Temple's inequality by Wick ordering in two dimensions

(a) A particle in two dimensions has H = −∇² + V with V = x⁴/10 + x²y²/5 + 2y⁴ (ħ²/2m = 1). E₀ is its lowest energy. Enclose E₀ from the mean and variance of H in a Gaussian.
(b) As in (a), with V = x⁴/10 + x²y²/5 + 2y⁴ + 4x².

Bounds are rounded outwards (lower ones down, upper ones up), and energy variances are rounded up. Gaps and percentages come from the rounded numbers as printed.

(a) The ground state is unchanged by every reversal of coordinates that keeps V; let E₁ be the next such level. With V₀ = 4x²/9 + 16y²/9,
  V − V₀ = (1/10)(x² + y² − 20/9)² + (19/10)(y² − 20/57)² − 1120/1539
V₀'s first such excited state is the one that grows as x² times its Gaussian, at 2/3 + 4/3 + 4/3 + 4/3 = 14/3, so E₁ ≥ 14/3 − 1120/1539 > 39/10 = ρ. If E₁ ≥ ρ, then (H − E₀)(H − ρ) ≥ 0, so a state of mean energy η < ρ and variance σ² gives Temple's bounds η − σ²/(ρ − η) ≤ E₀ ≤ η.

If a Gaussian φ² gives x the variance α, the Wick powers :x²: = x² − α, :x³: = x³ − 3αx and :x⁴: = x⁴ − 6αx² + 3α² are orthogonal, with ⟨(:xⁿ:)²⟩ = n!αⁿ. Mixed powers are their products. In them, the constant term of Hφ/φ is η and the rest gives σ².

Take φ = e^(−x²/2 − y²), with variances (1/2, 1/4). Then
  Hφ/φ = x⁴/10 + x²y²/5 + 2y⁴ − x² − 4y² + 3
    = (1/10):x⁴: + (1/5):x²y²: + 2:y⁴: − (13/20):x²: − (9/10):y²: + 79/40
  σ² = (1/10)²(3/2) + (1/5)²(1/16) + 2²(3/32) + (13/20)²(1/2) + (9/10)²(1/8) ≤ 0.705
with 53% of that from :y⁴:. So η = 79/40 and E₀ ≥ 79/40 − 0.705/(39/10 − 79/40) = 991/616 > 1.608.

Take φ = e^(−x²/3 − y²), with variances (3/4, 1/4). Then
  Hφ/φ = x⁴/10 + x²y²/5 + 2y⁴ − 4x²/9 − 4y² + 8/3
    = (1/10):x⁴: + (1/5):x²y²: + 2:y⁴: + (1/18):x²: − (17/20):y²: + 919/480
  σ² = (1/10)²(243/32) + (1/5)²(9/64) + 2²(3/32) + (1/18)²(9/8) + (17/20)²(1/8) ≤ 0.551
with 68% of that from :y⁴:. So η = 919/480 and E₀ ≥ 919/480 − 0.551/(39/10 − 919/480) > 1.637.

So 1.637 ≤ E₀ ≤ 1.915, a gap of 15% of the zero-point energy. Numerically (uncertified) E₀ ≈ 1.8711. On the same scale the lower bounds 1.608 and 1.637 miss it by 14% and 13%, and the upper bounds 1.975 and 1.915 by 5.6% and 2.3%.

(b) With V₀ = 4x² + 4y²,
  V − V₀ = (1/10)(x² + y²)² + (19/10)(y² − 20/19)² − 40/19
V₀'s first such excited state is the one that grows as x² times its Gaussian, at 2 + 2 + 4 + 4 = 12, so E₁ ≥ 12 − 40/19 > 49/5 = ρ.

Take φ = e^(−x² − y²), with variances (1/4, 1/4). Then
  Hφ/φ = x⁴/10 + x²y²/5 + 2y⁴ − 4y² + 4
    = (1/10):x⁴: + (1/5):x²y²: + 2:y⁴: + (1/5):x²: − (19/20):y²: + 109/32
  σ² = (1/10)²(3/32) + (1/5)²(1/64) + 2²(3/32) + (1/5)²(1/8) + (19/20)²(1/8) ≤ 0.495
with 76% of that from :y⁴:. So η = 109/32 and E₀ ≥ 109/32 − 0.495/(49/5 − 109/32) = 16511/4960 > 3.328.

So 3.328 ≤ E₀ ≤ 3.407, a gap of 2.3% of the zero-point energy. Numerically (uncertified) E₀ ≈ 3.3683. On the same scale the lower bound misses it by 1.2%, and the upper by 1.1%.